Weighted clusters for a Kitaev–Γ-type model on the square-octagon lattice, K = (1, 1), Γ = 0.2

Spins 1/2 with Pauli matrices σ = (X, Y, Z) sit on the infinite square-octagon lattice (4.8²). Its 2D cell has eight sites (A1 to A8), and A5(0,1) is A5 shifted by (0,1) cells. Each cell's twelve bonds form two symmetry classes:
class 1, K₁ = 1: x-bonds A1–A8, A2–A5, A3–A4, A6–A7; y-bonds A1–A3, A2–A7, A4–A8, A5–A6 (making squares)
class 2, K₂ = 1: z-bonds A1–A2, A3–A5(0,1), A4–A6(1,1), A7–A8(−1,0) (making dimers)
H = Σ K σᵞᵢσᵞⱼ + Γ Σ (σᵅᵢσᵝⱼ + σᵝᵢσᵅⱼ) counts each bond once, with Γ = 0.2. Here γ is the bond's own axis, and α and β are the other two. Bound the ground-state energy per site, e.

Bounds are rounded outwards (lower ones down, upper ones up), and a tiny safety margin can shift even round values. Gaps and percentages come from the printed numbers.

Let k₁, k₂ be the means of ⟨σᵞσᵞ⟩ over each class and g₁, g₂ those of ⟨σᵅσᵝ + σᵝσᵅ⟩ over each class. Then e = k₁ + 0.5 k₂ + 0.2 g₁ + 0.1 g₂. A symmetry that permutes the bonds' axes permutes X, Y and Z with them, by a rotation that includes time reversal if the permutation is odd. One bond is diagonal in Bell states, with levels −1, −1, 0.6, 1.4. Term by term, e ≥ −(3/2) × 1 = −1.5000.

Any state bounds e from above. These repeat a unit along the given cell vectors, perhaps with commuting or disjoint gates on top, so that interval arithmetic can evaluate them on the infinite lattice.
optimized unit | repeated by | e ≤
eight unentangled spins | (1,0) (0,1) | −0.7 + 10⁻⁶
eight spins with 12 commuting gates exp(−iθSᶻSᶻ), one a bond, in local axes | (1,0) (0,1) | −0.8047
one 16-site cluster | (1,1) (1,−1) | −0.8151
one 16-site cluster joined by three 4-site gates | (1,1) (1,−1) | −0.8292

For Anderson's cluster bound, spread one cell's total couplings, 8 for k₁, 4 for k₂, 1.6 for g₁ and 0.8 for g₂, over the matching terms in a cluster, to make an operator W. Averaged over its symmetry copies, ⟨W⟩ = 8e in the ground state, so e ≥ λ/8 for its lowest eigenvalue λ. The weights can be tuned, and other terms added with weights that cancel over equivalent places, since neither changes that average. These are five of 33 clusters tried with tuned weights, each the best trade-off of bound and simplicity in its size range, except IV, picked as a weaker contrast:
I, A1 with its three neighbours and one further site: A1, A2, A3, A8, A4
II, A1 with its three neighbours and three further sites: A1, A2, A3, A8, A4, A5(0,1), A7(1,0)
III, a class-1 square with its four neighbours: A1, A3, A4, A8, A2, A5(0,1), A7(1,0), A6(1,1)
IV, an octagon: A1, A2, A5, A3(0,−1), A4(0,−1), A6(1,0), A7(1,0), A8
V, A1 with its three neighbours and six further sites: A1, A2, A3, A8, A4, A6(1,1), A5, A7, A5(0,1), A7(1,0)

The table has certified lower bounds on e, with the number of free weights in brackets. The gap is from a row's best bound to the best trial state's energy, relative to that energy's magnitude, 0.8292.
cluster | sites | bonds by class | equal weights | tuned weights | added pair terms | added four-site terms | gap | seconds
I | 5 | 4+1 | −1.0220 | −0.9401 (2) | −0.9122 (21) | −0.9017 (48) | 8.7% | 0.4
II | 7 | 4+3 | −0.9211 | −0.9057 (4) | −0.8945 (63) | not run | 7.9% | 5
III | 8 | 4+4 | −0.8977 | none free | −0.8940 (1) | not run | 7.8% | 0.1
IV | 8 | 4+4 | −1.0780 | none free | −1.0780 (2) | not run | 30% | 0.1
V | 10 | 6+4 | −0.9222 | −0.8809 (8) | not run | not run | 6.2% | 4
On V, tuned weights close 44% of the gap from −0.9222. The 7 sites of II beat the 8 of IV by 0.1835.

Number the sites of V from 1 to 10. Each row's terms share its weight evenly.
for | terms | equal weight | mean in a ground state of that W | tuned weight
k₁ | 1–3, 1–4 | 8/3 | −0.574 | 4.2
k₁ | 2–7, 2–8 | 8/3 | −0.678 | 1.2
k₁ | 3–5, 4–5 | 8/3 | −0.395 | 2.6
k₂ | 1–2 | 1 | −0.229 | 1.9
k₂ | 3–9, 4–10 | 2 | −0.643 | 1.7
k₂ | 5–6 | 1 | −0.800 | 0.4
g₁ | 1–3, 1–4 | 8/15 | −0.287 | 1.1
g₁ | 2–7, 2–8 | 8/15 | −0.245 | 0.2
g₁ | 3–5, 4–5 | 8/15 | −0.370 | 0.3
g₂ | 1–2 | 0.2 | −0.521 | 0.2
g₂ | 3–9, 4–10 | 0.4 | −0.184 | 0.5
g₂ | 5–6 | 0.2 | −0.050 | 0.1
Equal weights let k₂ be −0.800 on 5–6 but −0.229 on the equivalent 1–2. Tuning gives these two terms the weights 0.40 and 1.9, and both means become −0.520 in a mixture of the tuned W's lowest states. With these rounded weights, interval Cholesky factorization proves W ≥ −7.0493, so e ≥ −0.8812. The table's −0.8809 comes from a separate certificate, with the weights tuned to seven decimals.

The best lower bound is the table's entry for V with tuned weights, whose certificate isn't printed. So −0.8809 ≤ e ≤ −0.8292, which is 0.1292 to 0.1809 below the unentangled state's −0.7. Diagonalizing 16 sites with periods (1,1) (1,−1) gives an uncertified −0.8396.
uncertified mean | optimum of cluster V | best trial state | difference × coefficient in e
k₁ | −0.5411 | −0.5135 | 0.0276
k₂ | −0.5197 | −0.4380 | 0.0409
g₁ | −0.2738 | −0.3242 | −0.0101
g₂ | −0.2514 | −0.3187 | −0.0067
The last column adds up to 0.0517, which is cluster V's gap.

Reusing cluster III, without added terms, at other values of Γ gives these bounds, beside its uncertified means:
Γ | e ≥ | k₁ | k₂ | g₁ | g₂
−0.4 | −0.9947 | −0.48 | −0.53 | 0.44 | 0.35
−0.2 | −0.8977 | −0.55 | −0.57 | 0.25 | 0.16
0 | −0.8661 | −0.58 | −0.58 | 0.00 | 0.00
0.4 | −0.9947 | −0.48 | −0.53 | −0.44 | −0.35
0.6 | −1.1370 | −0.42 | −0.48 | −0.55 | −0.48
1 | −1.5001 | −0.33 | −0.33 | −0.67 | −0.67
Used as a trial state at another Γ, the original ground state has energy e + (g₁ + 0.5 g₂)(Γ − 0.2), which can't be below that row's bound. Since e ≤ −0.8292, Γ = 0.6 gives g₁ + 0.5 g₂ ≥ (−1.1370 + 0.8292)/0.4 ≥ −0.770 and Γ = −0.2 gives g₁ + 0.5 g₂ ≤ (−0.8977 + 0.8292)/(−0.4) ≤ 0.172.